Which operators carry a lower bound: one C–C π bond and one C–N σ bond of the molecule C=C(N=N)NC

The molecule C₃H₇N₃ (SMILES C=C(N=N)NC, with its heavy atoms numbered from the left). Bond lengths in Å: C1–C2 1.34; C2–N5 1.39. We keep 4 electrons in 4 localized RHF/6-31G orbitals, and freeze the other 42. Filled in the mean field: 1 = σ(C2–N5), 2 = π(C1–C2). Empty: 3 = π*(C1–C2), 4 = σ*(C2–N5).

Let a_p and b_p remove an up and a down electron from orbital p, and E_pq = a_p†a_q + b_p†b_q. Then H = Σ h_pq E_pq + ½ Σ (pq|rs) (E_pq E_rs − δ_qr E_ps) is defined by these rounded integrals, with h_pq = h_qp and (pq|rs) = (qp|rs) = (rs|pq). Any others are set to zero. That can drop small repulsion integrals, apart from their mean field, which we add to h. With that and the rounding, this H is only a model of the active space. Energies are in millihartree.
h11 = −2423, h22 = −1553, h33 = −1309, h44 = −1275, h13 = 7, h14 = −80, h23 = 213, h24 = 4, h34 = −4
(11|11) = 772, (11|22) = 358, (11|33) = 411, (11|44) = 702, (22|22) = 442, (22|33) = 449, (22|44) = 377, (33|33) = 482, (33|44) = 433, (44|44) = 695
(12|12) = 14, (13|13) = 18, (14|14) = 170, (23|23) = 130, (24|24) = 14, (34|34) = 26
(11|13) = −7, (11|14) = −44, (11|23) = −111, (11|24) = −3, (22|13) = 2, (22|14) = 69, (22|23) = −5, (22|34) = −2, (33|14) = 69, (33|23) = −20, (33|34) = −3, (44|13) = −6, (44|14) = −19, (44|23) = −116, (44|24) = −2
(12|13) = −14, (12|14) = −3, (12|23) = 3, (12|24) = 13, (12|34) = −17, (13|14) = 2, (13|24) = −14, (13|34) = 17, (14|23) = −35, (14|24) = 2, (14|34) = −4, (24|34) = −17

E₀ is the lowest energy of this finite-basis H for 4 electrons with total spin 0. ⟨H⟩ is linear in the moments γ_pq = ⟨E_pq⟩ and Γ(pq|rs) = ⟨E_pq E_rs⟩ − δ_qr γ_ps, the spin-free one- and two-electron reduced density matrices (RDMs). As H is real, we can take the state to be real, with γ_pq = γ_qp and Γ(pq|rs) = Γ(rs|pq) = Γ(qp|sr). Minimizing ⟨H⟩ over all values of the moments that meet a chosen set of necessary conditions is a semidefinite program, and gives a lower bound (the variational 2-RDM method, or bootstrap).

Our operators are the excitations E_pq, the triplet excitations M_pq = √6 b_p†a_q, the singlet pairs S_pq = b_q a_p + b_p a_q, the triplet pairs T_pq = √6 a_q a_p, the hole pairs S† and T†, and c_p = √2 a_p and c†. The square roots only clear fractions. Averaging a state over all directions of its spin leaves γ and Γ unchanged, so we always do so, for trial states too. Then γ and Γ determine the averages of our operators' products, through ⟨a_p†a_q⟩ = γ_pq/2, ⟨a_p†b_r†b_s a_q⟩ = [2Γ(pq|rs) + Γ(ps|rq)]/6 and ⟨a_p†a_r†a_s a_q⟩ = [Γ(pq|rs) − Γ(ps|rq)]/6, and the same with a and b exchanged.

The N-representability conditions that we impose are:
- Sum rules, two for the number of electrons and one for the total spin: Σ γ_pp = 4, Σ_r Γ(pq|rr) = 3γ_pq and Σ_r Γ(pr|rq) = 0.
- The square O†O has ⟨O†O⟩ ≥ 0 for every real combination O of the operators in a chosen basis, so that their moment matrix ⟨A†B⟩ is positive semidefinite. It has a block for each type of operator, and the constant 1 counts as type E. Complete blocks give the P (S, T), Q (S†, T†) and G (E, M) conditions.

For a cubic operator O, the three-body terms cancel in the anticommutator {O†, O} = O†O + OO†, which we take as its square. So ⟨{O†, O}⟩ ≥ 0 is one more condition on the same moments (Erdahl). Cubic operators in the basis get blocks of their own, with entries ⟨{A†, B}⟩. The blocks Ec and Ma hold the products E_pq c_r (spin 1/2) and M_pq a_r (spin 3/2), and if complete they give the T2 condition. Sc and Ta hold S_pq c_r (spin 1/2) and T_pq a_r (spin 3/2), and give T1. Not all are independent, as S_pq c_r + S_qr c_p + S_rp c_q = 0.

This H is small enough to diagonalize, so we do that first. To make a trial state, we take the main kets of the exact lowest state, and optimize and round their amplitudes. This trial state, which we don't normalize, gives an upper bound. In its kets, pq creates the singlet pair a_p†b_q† + a_q†b_p†, and pp creates a_p†b_p†.
ψ = 1000|11 22⟩ − 171|11 33⟩ − 73|22 44⟩ − 14|12 34⟩ + 13|33 44⟩ − 7|22 33⟩ − 5|11 23⟩ − 5|11 44⟩ + 5|14 23⟩ − 2|13 22⟩
Its energy is U ≈ −5370.885, and its correlation energy, counted from its first ket, is 37. The orbitals hold 1.99, 1.94, 0.06 and 0.01 electrons. By the gap we mean U minus the lower bound, and by a gain or loss a rise or fall of the lower bound. We also use E₀ to judge our progress and decide when to stop.

With every linear and quadratic operator in the basis the gap is 1.255, and we keep those throughout. We start with all 116 cubic operators as well. The bound is then −5370.906, and the gap is 0.021. The question is which of our operators the bound needs, if we let the gap grow to a limit of about 0.83. Choices are made before rounding, and ties or very near ties are broken arbitrarily. Gains, losses and computed bounds follow from the rounded gaps, so a very small gain or loss shows as zero. Moments, matrix entries, weights and other diagnostics are each rounded from unrounded values, so they can disagree in the last digits, or show as zero when small. Numbers are computed in floating point unless they are called proved. Proved bounds are rounded outwards, and the windows between them come from the printed numbers, as do percentages. By the minimizer we mean the optimal moments, taken near their analytic centre if they aren't unique.

block | operators | gap without it | gap with no other cubic block
Ec | 64 | 0.040 | 0.021
Ma | 24 | 0.021 | 0.040
Sc | 24 | 0.021 | 0.040
Ta | 4 | 0.021 | 1.255

To make the search smaller, we first try removing each whole block, largest first, and do so unless the total loss would be too great. That removes blocks Ec, Sc and Ta, which leaves a gap of 0.040. We then try removing each operator in turn, and drop M11a2, M12a3, M21a2, M21a3, M22a3, M33a4, M42a3 and M43a4, which add little. That leaves a gap of 0.040. From here we remove one operator at a time. Removing an operator is like adding an infinite ε to its diagonal entry in the moment matrix. As ε grows, the bound falls at the rate Z, the operator's diagonal entry in the certificate's Gram matrix. But Z shrinks as other operators take over, at first over the range r = −Z/(dZ/dε). So Zr is a rough guide to the loss. It is usually too low, and far too low if the others can't take over fully. One extra solve gives Z and r for every operator, from the interior-point solver's Hessian on the central path at a barrier weight of gap/200. The first time, we try every removal by solving again. After that we try the four with the least Zr, five at random, and those that lost least when last tried. We take the one that loses least, and the tables show it with a random sample of the others that we tried.

Next we remove M42a4, which leaves a gap of 0.042.

With 15 operators left, the gap is 0.042. We try 10 removals, and show 7.
operator | Z | r | Zr | loss
M21a4 | 80 | 0.000039 | 0.003 | 0.056
M31a2 | 0.0037 | 1.4 | 0.005 | 0.007
M31a4 | 68 | 0.000032 | 0.002 | 0.043
M32a3 | 88 | 0.000062 | 0.005 | 0.003
M32a4 | 0.20 | 0.0014 | <0.001 | 0.002
M41a3 | 0.68 | 0.0075 | 0.005 | 0.007
M41a4 | 186 | 0.000085 | 0.016 | 0.025
We remove M32a4, which takes two electrons from π(C1–C2) and σ*(C2–N5) and puts one into π*(C1–C2). That makes M32a3 matter more: its loss rises from 0.003 to 0.007.

With 14 operators left, the gap is 0.044. We try 11 removals, and show 5.
operator | Z | r | Zr | loss
M12a4 | 3.3 | 0.064 | 0.21 | 0.045
M23a4 | 0.0021 | 1.3 | 0.003 | 0.004
M31a4 | 78 | 0.000061 | 0.005 | 0.053
M32a3 | 107 | 0.00030 | 0.032 | 0.007
M41a4 | 176 | 0.00013 | 0.023 | 0.039
We remove M23a4, which takes two electrons from π*(C1–C2) and σ*(C2–N5) and puts one into π(C1–C2).

With 13 operators left, the gap is 0.048. We try 10 removals, and show 7.
operator | Z | r | Zr | loss
M13a4 | 0.0082 | 1.4 | 0.011 | 0.024
M22a4 | 36 | 0.00041 | 0.015 | 0.017
M31a3 | 109 | 0.0012 | 0.13 | 0.045
M31a4 | 27 | 0.00012 | 0.003 | 0.052
M32a3 | 78 | 0.00013 | 0.010 | 0.013
M41a2 | 0.036 | 2.3 | 0.083 | 0.049
M41a4 | 228 | 0.0010 | 0.23 | 0.045
We remove M32a3, which takes two electrons from π(C1–C2) and π*(C1–C2) and puts one into π*(C1–C2). That makes M11a3 matter more: its loss rises from 0.067 to 0.584.
The new minimizer has Γ(33|33) = 0.05711 (0.05687 in ψ) and Γ(12|34) = 0.0163 (0.0155 in ψ; coefficient −34 in ⟨H⟩, counting every term with this moment). For A = M32a3, B = M41a3, C = M13a4 and D = M31a2,
⟨{A†, A}⟩ = 3γ33 − Γ(22|33) − 2Γ(23|32) − 3Γ(33|33) = 0.00244
⟨{A†, B}⟩ = −2Γ(12|34) − Γ(14|32) = −0.02120, ⟨{B†, B}⟩ = 3γ44 + Γ(11|33) − 2Γ(11|44) − Γ(13|31) − Γ(14|41) − 2Γ(33|44) − Γ(34|43) = 0.202
⟨{A†, C}⟩ = 2Γ(13|24) + Γ(14|23) = 0.0876, ⟨{B†, C}⟩ = 3Γ(14|14) = −0.439, ⟨{C†, C}⟩ = 3γ11 − 2Γ(11|33) − 2Γ(11|44) − Γ(13|31) − Γ(14|41) + Γ(33|44) − Γ(34|43) = 5.79
⟨{A†, D}⟩ = Γ(12|23) − Γ(13|22) + 3Γ(13|33) = 0.024, ⟨{B†, D}⟩ = −3Γ(23|43) = 0.00, ⟨{C†, D}⟩ = 0, ⟨{D†, D}⟩ = 3γ33 + Γ(11|22) − 2Γ(11|33) − Γ(12|21) − Γ(13|31) − 2Γ(22|33) − Γ(23|32) = 5.79
So O = A + 0.09B − 0.01C − 0.004D has ⟨{O†, O}⟩ = −0.00022, against 0.000076 in ψ.

With 12 operators left, the gap is 0.061. We try 8 removals.
operator | Z | r | Zr | loss
M11a3 | 292 | 0.0082 | 2.4 | 0.584
M11a4 | 107 | 0.00046 | 0.049 | 0.045
M12a4 | 4.0 | 0.14 | 0.56 | 0.704
M13a4 | 0.0035 | 5.5 | 0.019 | 0.034
M22a4 | 47 | 0.0010 | 0.047 | 0.046
M31a2 | 0.0059 | 3.4 | 0.020 | 0.036
M31a4 | 37 | 0.00027 | 0.010 | 0.062
M41a3 | 0.047 | 0.078 | 0.004 | 0.006
We remove M41a3, which takes two electrons from σ(C2–N5) and π*(C1–C2) and puts one into σ*(C2–N5).
The new minimizer has Γ(11|33) = 0.1149 (0.1141 in ψ). For A = M31a4, B = M41a3 and C = M13a4,
⟨{A†, A}⟩ = 3γ33 − 2Γ(11|33) + Γ(11|44) − Γ(13|31) − Γ(14|41) − 2Γ(33|44) − Γ(34|43) = 0.00034
⟨{A†, B}⟩ = −3Γ(34|34) = −0.0085, ⟨{B†, B}⟩ = 3γ44 + Γ(11|33) − 2Γ(11|44) − Γ(13|31) − Γ(14|41) − 2Γ(33|44) − Γ(34|43) = 0.20
⟨{A†, C}⟩ = −3Γ(13|13) = 0.041, ⟨{B†, C}⟩ = 3Γ(14|14) = −0.44, ⟨{C†, C}⟩ = 3γ11 − 2Γ(11|33) − 2Γ(11|44) − Γ(13|31) − Γ(14|41) + Γ(33|44) − Γ(34|43) = 5.79
So O = A + 0.03B − 0.005C has ⟨{O†, O}⟩ = −0.00012, against 0.000001 in ψ.

With 11 operators left, the gap is 0.067. We try 9 removals, and show 7.
operator | Z | r | Zr | loss
M13a4 | 0.0036 | 5.0 | 0.018 | 0.035
M21a4 | 193 | 0.0017 | 0.33 | 0.264
M22a4 | 36 | 0.0013 | 0.047 | 0.045
M31a2 | 0.0059 | 3.7 | 0.022 | 0.039
M31a3 | 106 | 0.0033 | 0.35 | 0.179
M41a2 | 0.039 | 2.6 | 0.10 | 0.214
M41a4 | 235 | 0.0036 | 0.85 | 0.194
We remove M13a4, which takes two electrons from π*(C1–C2) and σ*(C2–N5) and puts one into σ(C2–N5).
The new minimizer has Γ(11|13) = −0.019 (−0.004 in ψ; coefficient −14 in ⟨H⟩). For A = M11a4, B = M22a4 and C = M13a4,
⟨{A†, A}⟩ = 3γ11 − 3Γ(11|11) − Γ(11|44) − 2Γ(14|41) = 0.00239
⟨{A†, B}⟩ = −Γ(11|22) − 2Γ(12|21) = −0.00330, ⟨{B†, B}⟩ = 3γ22 − 3Γ(22|22) − Γ(22|44) − 2Γ(24|42) = 0.0048
⟨{A†, C}⟩ = −3Γ(11|13) + Γ(13|44) − Γ(14|43) = 0.058, ⟨{B†, C}⟩ = −2Γ(12|23) − Γ(13|22) = 0.000, ⟨{C†, C}⟩ = 3γ11 − 2Γ(11|33) − 2Γ(11|44) − Γ(13|31) − Γ(14|41) + Γ(33|44) − Γ(34|43) = 5.79
So O = A + 0.6B − 0.01C has ⟨{O†, O}⟩ = −0.00042, against 0.00050 in ψ.

With 10 operators left, the gap is 0.102. We try 6 removals.
operator | Z | r | Zr | loss
M11a4 | 52 | 0.00026 | 0.014 | 0.013
M21a4 | 195 | 0.0011 | 0.21 | 0.257
M22a4 | 22 | 0.00051 | 0.011 | 0.016
M31a2 | 0.0052 | 3.4 | 0.018 | 0.030
M31a4 | 10 | 0.0023 | 0.023 | 0.048
M41a2 | 0.037 | 2.5 | 0.093 | 0.203
We remove M11a4, which takes two electrons from σ(C2–N5) and σ*(C2–N5) and puts one into σ(C2–N5).
The new minimizer has Γ(11|13) = −0.018 (−0.004 in ψ; coefficient −14 in ⟨H⟩) and Γ(13|22) = −0.036 (−0.008 in ψ; coefficient 4 in ⟨H⟩). For A = M11a4, B = M22a4, C = M21a4 and D = M31a4,
⟨{A†, A}⟩ = 3γ11 − 3Γ(11|11) − Γ(11|44) − 2Γ(14|41) = 0.00226
⟨{A†, B}⟩ = −Γ(11|22) − 2Γ(12|21) = −0.00328, ⟨{B†, B}⟩ = 3γ22 − 3Γ(22|22) − Γ(22|44) − 2Γ(24|42) = 0.00466
⟨{A†, C}⟩ = 3γ12 − 3Γ(11|12) − 2Γ(12|44) − Γ(14|42) = 0.00007, ⟨{B†, C}⟩ = −3Γ(12|22) + Γ(12|44) − Γ(14|42) = 0.00021, ⟨{C†, C}⟩ = 3γ22 − 2Γ(11|22) + Γ(11|44) − Γ(12|21) − Γ(14|41) − 2Γ(22|44) − Γ(24|42) = 0.0006
⟨{A†, D}⟩ = 3γ13 − 3Γ(11|13) − 2Γ(13|44) − Γ(14|43) = 0.00040, ⟨{B†, D}⟩ = −2Γ(12|23) − Γ(13|22) = −0.00010, ⟨{C†, D}⟩ = 3γ23 − 2Γ(11|23) − Γ(12|31) − 2Γ(23|44) − Γ(24|43) = −0.00015, ⟨{D†, D}⟩ = 3γ33 − 2Γ(11|33) + Γ(11|44) − Γ(13|31) − Γ(14|41) − 2Γ(33|44) − Γ(34|43) = 0.0007
So O = A + 0.7B − 0.4C − 0.4D has ⟨{O†, O}⟩ = −0.00033, against 0.00014 in ψ.

With 9 operators left, the gap is 0.115. We try 6 removals.
operator | Z | r | Zr | loss
M11a3 | 250 | 0.0050 | 1.3 | 0.745
M22a4 | 1.5 | 0.0024 | 0.004 | 0.007
M31a2 | 0.0056 | 3.4 | 0.019 | 0.030
M31a3 | 118 | 0.0026 | 0.31 | 0.191
M31a4 | 8.9 | 0.0032 | 0.028 | 0.058
M41a2 | 0.034 | 2.5 | 0.085 | 0.205
We remove M22a4, which takes two electrons from π(C1–C2) and σ*(C2–N5) and puts one into π(C1–C2).

With 8 operators left, the gap is 0.122. We try 7 removals.
operator | Z | r | Zr | loss
M11a3 | 248 | 0.0042 | 1.0 | 0.972
M12a4 | 3.8 | 0.11 | 0.42 | 0.894
M31a2 | 0.0041 | 10 | 0.041 | 0.052
M31a3 | 115 | 0.0024 | 0.28 | 0.187
M31a4 | 10 | 0.0031 | 0.031 | 0.057
M41a2 | 0.034 | 2.5 | 0.085 | 0.204
M41a4 | 221 | 0.0060 | 1.3 | 0.190
We remove M31a2, which takes two electrons from σ(C2–N5) and π(C1–C2) and puts one into π*(C1–C2).
The new minimizer has Γ(44|44) = 0.01089 (0.01066 in ψ) and Γ(33|33) = 0.0573 (0.0569 in ψ). For A = M41a4, B = M31a3 and C = M31a2,
⟨{A†, A}⟩ = 3γ44 − Γ(11|44) − 2Γ(14|41) − 3Γ(44|44) = 0.00212
⟨{A†, B}⟩ = −Γ(33|44) − 2Γ(34|43) = −0.00331, ⟨{B†, B}⟩ = 3γ33 − Γ(11|33) − 2Γ(13|31) − 3Γ(33|33) = 0.00518
⟨{A†, C}⟩ = −Γ(23|44) − 2Γ(24|43) = 0.000, ⟨{B†, C}⟩ = Γ(11|23) − Γ(12|31) − 3Γ(23|33) = −0.064, ⟨{C†, C}⟩ = 3γ33 + Γ(11|22) − 2Γ(11|33) − Γ(12|21) − Γ(13|31) − 2Γ(22|33) − Γ(23|32) = 5.79
So O = A + 0.7B + 0.01C has ⟨{O†, O}⟩ = −0.00029, against 0.00025 in ψ.

With 7 operators left, the gap is 0.174. We try 6 removals.
operator | Z | r | Zr | loss
M11a3 | 252 | 0.0040 | 1.0 | 0.927
M12a4 | 3.9 | 0.11 | 0.43 | 0.861
M31a3 | 76 | 0.0027 | 0.21 | 0.140
M31a4 | 13 | 0.0017 | 0.022 | 0.046
M41a2 | 0.036 | 2.5 | 0.090 | 0.205
M41a4 | 185 | 0.0031 | 0.57 | 0.144
We remove M31a4, which takes two electrons from σ(C2–N5) and σ*(C2–N5) and puts one into π*(C1–C2).
The new minimizer has γ23 = −0.015 (−0.008 in ψ; coefficient 426 in ⟨H⟩) and Γ(12|31) = 0.016 (0.008 in ψ; coefficient −28 in ⟨H⟩). For A = M21a4, B = M31a4 and C = M12a4,
⟨{A†, A}⟩ = 3γ22 − 2Γ(11|22) + Γ(11|44) − Γ(12|21) − Γ(14|41) − 2Γ(22|44) − Γ(24|42) = 0.0008
⟨{A†, B}⟩ = 3γ23 − 2Γ(11|23) − Γ(12|31) − 2Γ(23|44) − Γ(24|43) = −0.00103, ⟨{B†, B}⟩ = 3γ33 − 2Γ(11|33) + Γ(11|44) − Γ(13|31) − Γ(14|41) − 2Γ(33|44) − Γ(34|43) = 0.0006
⟨{A†, C}⟩ = −3Γ(12|12) = −0.012, ⟨{B†, C}⟩ = −3Γ(12|13) = 0.000, ⟨{C†, C}⟩ = 3γ11 − 2Γ(11|22) − 2Γ(11|44) − Γ(12|21) − Γ(14|41) + Γ(22|44) − Γ(24|42) = 0.20
So O = A + 0.8B + 0.06C has ⟨{O†, O}⟩ = −0.0012, against 0.00038 in ψ.

With 6 operators left, the gap is 0.220. We try 6 removals.
operator | Z | r | Zr | loss
M11a3 | 217 | 0.0065 | 1.4 | 0.899
M12a4 | 3.5 | 0.12 | 0.42 | 0.833
M21a4 | 197 | 0.0056 | 1.1 | 0.327
M31a3 | 69 | 0.0027 | 0.19 | 0.130
M41a2 | 0.033 | 2.6 | 0.086 | 0.209
M41a4 | 173 | 0.0031 | 0.54 | 0.132
We remove M31a3, which takes two electrons from σ(C2–N5) and π*(C1–C2) and puts one into π*(C1–C2).
The new minimizer has Γ(33|44) = 0.0037 (0.0018 in ψ) and Γ(14|41) = 0.0006 (−0.0001 in ψ; coefficient 170 in ⟨H⟩). For A = M41a4 and B = M31a3,
⟨{A†, A}⟩ = 3γ44 − Γ(11|44) − 2Γ(14|41) − 3Γ(44|44) = 0.0007
⟨{A†, B}⟩ = −Γ(33|44) − 2Γ(34|43) = −0.0033, ⟨{B†, B}⟩ = 3γ33 − Γ(11|33) − 2Γ(13|31) − 3Γ(33|33) = 0.0057
So O = A + 0.5B has ⟨{O†, O}⟩ = −0.0012, against 0.00027 in ψ.

With 5 operators left, the gap is 0.350. We try 5 removals.
operator | Z | r | Zr | loss
M11a3 | 205 | 0.0073 | 1.5 | 0.781
M12a4 | 4.1 | 0.12 | 0.49 | 0.809
M21a4 | 178 | 0.0055 | 1.0 | 0.268
M41a2 | 0.035 | 2.6 | 0.091 | 0.216
M41a4 | 2.4 | 0.00087 | 0.002 | 0.003
We remove M41a4, which takes two electrons from σ(C2–N5) and σ*(C2–N5) and puts one into σ*(C2–N5).
The new minimizer has γ24 = −0.0031 (0.0000 in ψ; coefficient 8 in ⟨H⟩) and Γ(12|41) = 0.0034 (0.0001 in ψ; coefficient −6 in ⟨H⟩). For A = M21a4, B = M41a4 and C = M11a3,
⟨{A†, A}⟩ = 3γ22 − 2Γ(11|22) + Γ(11|44) − Γ(12|21) − Γ(14|41) − 2Γ(22|44) − Γ(24|42) = 0.00079
⟨{A†, B}⟩ = 3γ24 − 2Γ(11|24) − Γ(12|41) − 3Γ(24|44) = −0.00054, ⟨{B†, B}⟩ = 3γ44 − Γ(11|44) − 2Γ(14|41) − 3Γ(44|44) = 0.0007
⟨{A†, C}⟩ = −2Γ(12|43) − Γ(13|42) = −0.00212, ⟨{B†, C}⟩ = −Γ(13|44) − 2Γ(14|43) = 0.0001, ⟨{C†, C}⟩ = 3γ11 − 3Γ(11|11) − Γ(11|33) − 2Γ(13|31) = 0.0058
So O = A + 0.6B + 0.3C has ⟨{O†, O}⟩ = −0.00032, against 0.00066 in ψ.

We stop at four operators, the fewest that we set out to keep. The cheapest further removal, of M41a2, would leave a gap of 0.570. We end with these 4 cubic operators, for which the bound is −5371.238 and the gap is 0.353:
Block Ma: M11a3, M12a4, M21a4, M41a2

Losses don't add. Two operators that can stand in for each other lose more together than the sum, and two that need each other lose less. We try all 6 pairs that share an orbital or a block:
A | B | without A | without B | without both
M11a3 | M12a4 | 0.780 | 0.815 | 0.891
M11a3 | M21a4 | 0.780 | 0.277 | 0.902
M11a3 | M41a2 | 0.780 | 0.217 | 0.782
M12a4 | M21a4 | 0.815 | 0.277 | 0.888
M12a4 | M41a2 | 0.815 | 0.217 | 0.881
M21a4 | M41a2 | 0.277 | 0.217 | 0.498

For comparison, a greedy search upwards from no cubic operators picks these, with the gap after each: M12a4, M21a4 and M22a3 → 0.331; M41a2 → 0.201.

The dual solution is a certificate: it writes ⟨H⟩ as the bound plus nonnegative terms, such as weighted squares. A term's slack is its value in ψ, so the slacks add up to the gap and show where the bound, or ψ, falls short. In a tight certificate, an operator's square can therefore have a large weight only if the operator nearly annihilates ψ. A certificate's split into squares isn't unique, so squares that we quote in different places can come from different splits.

The sum-of-squares certificate for the conditions that we chose, rounded to rational numbers and verified in exact arithmetic, proves E₀ ≥ −5371.239. These are some of its main squares:
weight | operator | slack
255 | M14 − 0.11 M33 − 0.11 M22 − 0.07 M41 + … | 0.030
176 | E14 − 0.37 E23 + 0.23 E22 − 0.44 + … | 0.034
134 | E22 + 0.99 E33 + 0.72 E23 − 2.02 + … | 0.058
68 | M23 − 0.17 M32 + 0.14 M11 − 0.12 M33 + … | 0.021
210 | M11a3 − 0.13 M12a4 + … | 0.028
184 | M21a4 + 0.05 M12a4 + … | 0.015
The sum E22 + E33 counts the electrons in π(C1–C2) and π*(C1–C2) together, and that number fluctuates much less than its parts: its variance is 0.0003 in ψ, against 0.11 for E22 alone.
To see why M23 and M32 go together, note that M23|11 33⟩ = −M32|11 22⟩. These kets have amplitudes −171 and 1000 in ψ, so they cancel in M23 − 0.17 M32. Its square averages to 0.0012 in ψ, against 0.17 for M23 alone.
Since M21a4 takes an electron from the nearly empty σ*(C2–N5), and its adjoint puts an electron into the nearly full σ(C2–N5), both nearly annihilate ψ, and its square averages to only 0.0005 there.

With the trial state, we have proved −5371.239 ≤ E₀ ≤ −5370.885, a window of 0.354, or 1.0% of ψ's correlation energy. Our earlier diagonalization gave E₀ ≈ −5370.905, so the lower bound is off by 0.334 and the upper by 0.020.